Choosing moments to bound the energy of a seven-site cluster with 14 bonds in the Hubbard model

The seven sites have one orbital each, and the 14 bonds are 1–2–…–7, 1–7, 2–6, 2–7, 3–5, 3–6, 3–7, 4–6 and 5–7. The Hamiltonian is H = −t Σ hᵢⱼ + U Σ nᵢ↑nᵢ↓, where hᵢⱼ = Σσ (c†ᵢσ cⱼσ + h.c.) hops along a bond. Here t = −1 and U = 8, so energies are in units of |t|.

E₀ is the lowest energy of this finite lattice model with five electrons. Which of 11 families of constraints raise a lower bound on it most cheaply?

Bounds are rounded outwards (lower ones down, upper ones up), and in the table of candidates, shares between 1.5% and 2% are rounded down. Unless stated otherwise, gaps and percentages come from the printed numbers.

The one-electron levels are −2, −1.625, −1, −0.579, −0.378, 1.323 and 4.258, so five free electrons leave an open shell, with one in the orbital at −1, at a total of −8.25. With the interaction, the best determinant found, with Sᶻ = 5/2, gives E₀ ≤ −5.580, and a Lanczos vector of spin 1/2 over 735 determinants gives E₀ ≤ −5.880. Their difference, 0.300, serves as the correlation energy.

A ground state chosen with total Sᶻ = ½ makes the matrix ⟨A†B⟩ positive semidefinite for A, B in any list of operators, and has ⟨A†(Σnᵢ − 5)⟩ = ⟨A†(Sᶻ − ½)⟩ = 0, so the least ⟨H⟩ under these conditions is a lower bound. The first list has 1, cᵢσ, nᵢ, nᵢ↑nᵢ↓, cᵢ↑cᵢ↓, the spins Sᵢ and their adjoints. Operators that lead to an impossible sector are set to annihilate the state. Averaging over the symmetry (3↔6) leaves 223 unknown moments, and the bound is −8.250, which up to rounding is no better than dropping the interaction. No state has the optimal moments found. They make site 7 empty, single and double with probabilities p₀ = 0.108, p₁ = 0.892 and p₂ = 0.000, for which Cauchy–Schwarz limits √(⟨h₁₇⟩² + ⟨h₂₇⟩² + ⟨h₃₇⟩² + ⟨h₅₇⟩² + ⟨h₆₇⟩²) to √(8p₁)(√p₀ + √p₂) = 0.88, yet they have √(0.724² + 0.356² + 0.365² + 1.336² + 0.365²) = 1.64.

At site 4 the equations of motion are
  [c₄↑, H] = c₃↑ + c₅↑ + c₆↑ + 8n₄↓c₄↑,
  [n₄↓c₄↑, H] = 8n₄↓c₄↑ + (n₄↓c₃↑ − S⁻₄c₃↓ + c†₃↓c₄↑c₄↓) + (n₄↓c₅↑ − S⁻₄c₅↓ + c†₅↓c₄↑c₄↓) + (n₄↓c₆↑ − S⁻₄c₆↓ + c†₆↓c₄↑c₄↓).
They suggest some of these 11 candidates, each taken together with adjoints, spin-rotated images and i ↔ j:
- Hubbard operators: nᵢ↓cᵢ↑ on the 7 sites
- hops: Σσ c†ᵢσ cⱼσ on the 14 bonds
- spin-flip hops: c†ᵢ↑cⱼ↓ on the 14 bonds
- spin-dressed electrons: Sᶻᵢcⱼ↑ + S⁻ᵢcⱼ↓ on the 14 bonds
- charge-dressed electrons: nᵢcⱼ↑ on the 14 bonds
- exchange operators: Sᵢ·Sⱼ on the 14 bonds
- spin twists: Sᵢ×Sⱼ on the 14 bonds
- distant pair dressings: c†ₖ↓cᵢ↑cᵢ↓ on the 6 pairs i, k two bonds apart
- distant pairs: cᵢσ cₖσ′ on the 6 pairs i, k two bonds apart
- two-site density matrices: ρ ⪰ 0 on the 14 bonds
- three-site density matrices: ρ ⪰ 0 on the 24 connected triples

Each round tries every candidate left. The table gives the share of the remaining gap that it closes, and in brackets the moments that it adds. Of those that close at least 2% and a third of the round's largest share, the best per added moment is kept. A row ends when its family is kept, and too large means over 3500 moments. Nothing tried in round 5 reaches 2%, so we stop there. Figures for sets whose bounds aren't printed use unrounded values.

candidate | round 1 | round 2 | round 3 | round 4 | round 5
Hubbard operators | 61% (94)
hops | 8% (278) | 0.1% (240) | 9% (164) | 0.3% (120) | 1.6% (110)
spin-flip hops | 7% (509) | 0% (471) | 0.1% (363) | <0.1% (291) | 0.1% (281)
spin-dressed electrons | 0% (632) | 64% (708)
charge-dressed electrons | 9% (556) | 24% (596) | 25% (950)
exchange operators | 0% (170) | 0% (170) | 0.4% (130) | 0.1% (114) | 0.1% (114)
spin twists | 0% (152) | 0% (152) | <0.1% (124) | 0% (124) | 0% (124)
distant pair dressings | 19% (173) | 1% (237) | 2% (513) | 4% (726)
distant pairs | 4% (127) | <0.1% (107) | 0.2% (107) | <0.1% (107) | 0.3% (79)
two-site density matrices | 25% (58) | 13% (0) | 3% (0) | 1% (0) | 1% (0)
three-site density matrices | 57% (2452) | 38% (2364) | 34% (1920) | too large | too large

round | added | moments | largest block | seconds for the kept set | E₀ ≥ | gap/correlation energy
1 | Hubbard operators | 317 | 17 | 0.07 | −6.809 | 310%
2 | spin-dressed electrons | 1025 | 31 | 1.5 | −6.212 | 111%
3 | charge-dressed electrons | 1975 | 50 | 5.6 | −6.130 | 83%
4 | distant pair dressings | 2701 | 60 | 9.4 | −6.120 | 80%

The spin-dressed electrons work together with the Hubbard operators: they raise the bound by under 0.001 in round 1, but by 0.597 in round 2. Once the Hubbard operators are in, the gain from two-site density matrices falls from 0.583 to 0.120. Leaving one family out of the final set multiplies its gap by 6.0 (Hubbard operators), 2.9 (spin-dressed electrons), 1.35 (charge-dressed electrons) and 1.04 (distant pair dressings).

Here are some uncertified moments of the optima found, beside the symmetry-averaged trial state's. Spin correlations are left out where the energy needn't fix them yet.

moment | round 1 | round 2 | round 4 | trial state
⟨n₁⟩ | 0.629 | 0.666 | 0.661 | 0.613
⟨n₂⟩ | 0.624 | 0.675 | 0.685 | 0.712
⟨n₃⟩ | 0.824 | 0.773 | 0.773 | 0.786
⟨n₄⟩ | 0.732 | 0.702 | 0.696 | 0.646
⟨n₅⟩ | 0.653 | 0.714 | 0.711 | 0.736
⟨n₁↑n₁↓⟩ | 0.003 | 0.004 | 0.003 | 0.003
⟨n₂↑n₂↓⟩ | 0.003 | 0.010 | 0.011 | 0.017
⟨n₃↑n₃↓⟩ | 0.004 | 0.006 | 0.006 | 0.009
⟨n₄↑n₄↓⟩ | 0.005 | 0.004 | 0.004 | 0.003
⟨n₅↑n₅↓⟩ | 0.002 | 0.008 | 0.008 | 0.014
⟨h₁₂⟩ | −0.594 | −0.710 | −0.696 | −0.721
⟨h₁₇⟩ | −0.889 | −0.692 | −0.652 | −0.598
⟨h₂₃⟩ | −0.665 | −0.508 | −0.488 | −0.439
⟨h₂₇⟩ | −0.223 | −0.343 | −0.379 | −0.500
⟨h₃₄⟩ | −0.552 | −0.511 | −0.487 | −0.457
⟨S₁·S₂⟩ | – | −0.020 | −0.031 | −0.012
⟨S₁·S₇⟩ | – | −0.030 | −0.020 | 0.034
⟨S₂·S₃⟩ | – | −0.068 | −0.079 | −0.144
⟨S₂·S₇⟩ | – | 0.040 | 0.024 | 0.058

The mean occupations per one-electron orbital, each rounded on its own, are:

level | round 1 | round 2 | round 4 | trial state
−2.000 | 1.583 | 1.503 | 1.463 | 1.448
−1.625 | 1.401 | 1.387 | 1.401 | 1.450
−1.000 | 1.064 | 0.957 | 0.969 | 1.000
−0.579 | 0.815 | 0.669 | 0.648 | 0.479
−0.378 | 0.136 | 0.410 | 0.416 | 0.480
1.323 | 0.002 | 0.057 | 0.084 | 0.113
4.258 | 0.00009 | 0.018 | 0.019 | 0.030

With the multipliers checked in interval arithmetic, the families kept give −6.120 ≤ E₀ ≤ −5.880. For other values of U, here is the bracket with the first list and Hubbard operators, and the share of it that one more family closes. Families that would need 1800 moments or more in the original model are left out.

U | −8 | −2 | 1 | 2 | 4 | 16
E₀ ≤ | −20.440 | −10.402 | −7.514 | −6.987 | −6.368 | −5.593
E₀ ≥ | −21.792 | −10.919 | −7.616 | −7.289 | −7.001 | −6.694
hops | 0.1% | 2% | 0% | 0% | 0% | 0.2%
spin-flip hops | 1% | 6% | 0% | 0% | 0% | 0%
spin-dressed electrons | 16% | 27% | 74% | 73% | 68% | 62%
charge-dressed electrons | 40% | 44% | 34% | 24% | 22% | 25%
exchange operators | 0% | 0% | 0% | 0% | 0% | 0%
spin twists | 0% | 0% | 0% | 0% | 0% | 0%
distant pair dressings | 8% | 13% | 14% | 8% | 4% | 0.4%
distant pairs | 0% | 0% | 0% | 0% | 0.1% | <0.1%
two-site density matrices | 17% | 16% | 19% | 17% | 14% | 13%